Eight spin-½ bosons on Haldane's sphere at 2l = 4 with softened Coulomb repulsion, total spin 0

N = 8 spin-½ bosons share the 5 orbitals of one Landau level on a sphere, a finite shell with l = 2. That is the value 2l = (3/4) N − 2 of the non-Abelian singlet ν = 4/3 state. With n_m the number of pairs of angular momentum 2l − m (spin triplets for even m, singlets otherwise), and Haldane's pseudopotentials V_m as coefficients,
H = 0.6216 n₀ + 0.478 n₁ + 0.4116 n₂ + 0.3788 n₃ + 0.3648 n₄.
These are the rounded values for 1/√(r² + 1) (in units of e²/εℓ) in the n = 0 Landau level, with r the chord in magnetic lengths ℓ and radius √2. There is no neutralizing background. Bound the lowest energy E with total spin S = 0.

Bounds are rounded outwards (lower ones down, upper ones up), and the certificate's constant down. Gaps come from the printed numbers.

The 5 numbers n_m ≥ 0 sum to 28, of which S(S + 1)/2 + 3N(N − 2)/8 = 18 are triplets. Spread evenly over the pair states they give 14.103, the mean energy of all 490 states with S = S_z = 0. The best S = 0 vector in 390 occupation states (30 ms) gives E ≤ 13.231. Gaps to the upper bound are given as shares of the 0.872 gained below that mean.

Minimizing ⟨H⟩ over mean n_m, under conditions that every state obeys, bounds E from below. The rank-k density multipole has the square G_k = 8 + 2 Σ R_k(m) n_m ≥ 0, where the 6j symbol in R_k(m) = 5(−1)^m{2 2 4−m; 2 2 k} makes it a polynomial in x = (4 − m)(5 − m)/12 − 1: R₁ = x, R₂ = (12 x² + x − 4)/7. The spin density gives G′_k = 24 + 2 (Σ_triplet − 3 Σ_singlet) R_k n_m ≥ 0.
With G₁ alone, the minimum 13.088 has n₀ = 30/7, n₁ = 10 and n₂ = 96/7, where R₁ ≈ 0.667, 0, −0.500 and G₁ = 0.
With G₁ and G₂ alone, the minimum 13.192 has n₀ = 186/35, n₁ = 10, n₂ = 72/7 and n₄ = 2.4, where R₂ ≈ 0.286, −0.571, −0.214, 1.000 and G₁ = G₂ = 0.
Each row gives the bound, and the multipole that its minimum violates most (relative to its constant term), both from unrounded n_m.
conditions | E ≥ | gap | worst multipole | time
G_k, k ≤ 1 | 13.088 | 16% | G₂ = −6.9 | <1 ms
G_k, k ≤ 2 | 13.192 | 4.5% | all ≥ 0 | <1 ms
all G_k, G′_k | 13.192 | 4.5% | all ≥ 0 | <1 ms
Onsager's choice, subtracting the potential's own multipole expansion, gives 13.170 (gap 7.0%).

A rounded certificate for the full linear program subtracts
0.0835 G₁ + 0.0151 G₂ + 0.0063 (triplets − 18)
from H, leaving the constant −0.67540 and pair energies ≥ 0.49525. So E ≥ 28·0.49525 − 0.67540 ≥ 13.191. The best trial state's excess of 0.040 over that sits, by unrounded values, in G₂ (90%) and n₃ (8%), with the other 2% in smaller terms. The unrounded certificate, which isn't printed, proves the stronger 13.192.

In all, 13.192 ≤ E ≤ 13.231, with the lower bound from the unrounded certificate.

The mean n_m at each optimum, and the structure factor from all the unrounded n_m (uncertified):
m | x | spread evenly | linear program | best trial
0 | 0.67 | 10.80 | 5.31 | 5.78
1 | 0 | 7.00 | 10.00 | 9.60
2 | −0.50 | 6.00 | 10.29 | 9.42
3 | −0.83 | 3.00 | 0 | 0.40
4 | −1.00 | 1.20 | 2.40 | 2.80
G_k/8 for k = 1, …, 4, linear program: 0, 0, 1.07, 2.17.
Best trial: 0.00, 0.29, 0.89, 2.15.

The same conditions, spin by spin:
S | E ≥ | E ≤
0 | 13.192 | 13.231
1 | 13.198 | 13.311
2 | 13.211 | 13.326
3 | 13.230 | 13.309
4 | 13.324 | 13.415
The ground state must have S ≤ 3. A Zeeman term −B S_z forces S = 4 when B > 0.185, and can't when 0 ≤ B < 0.023.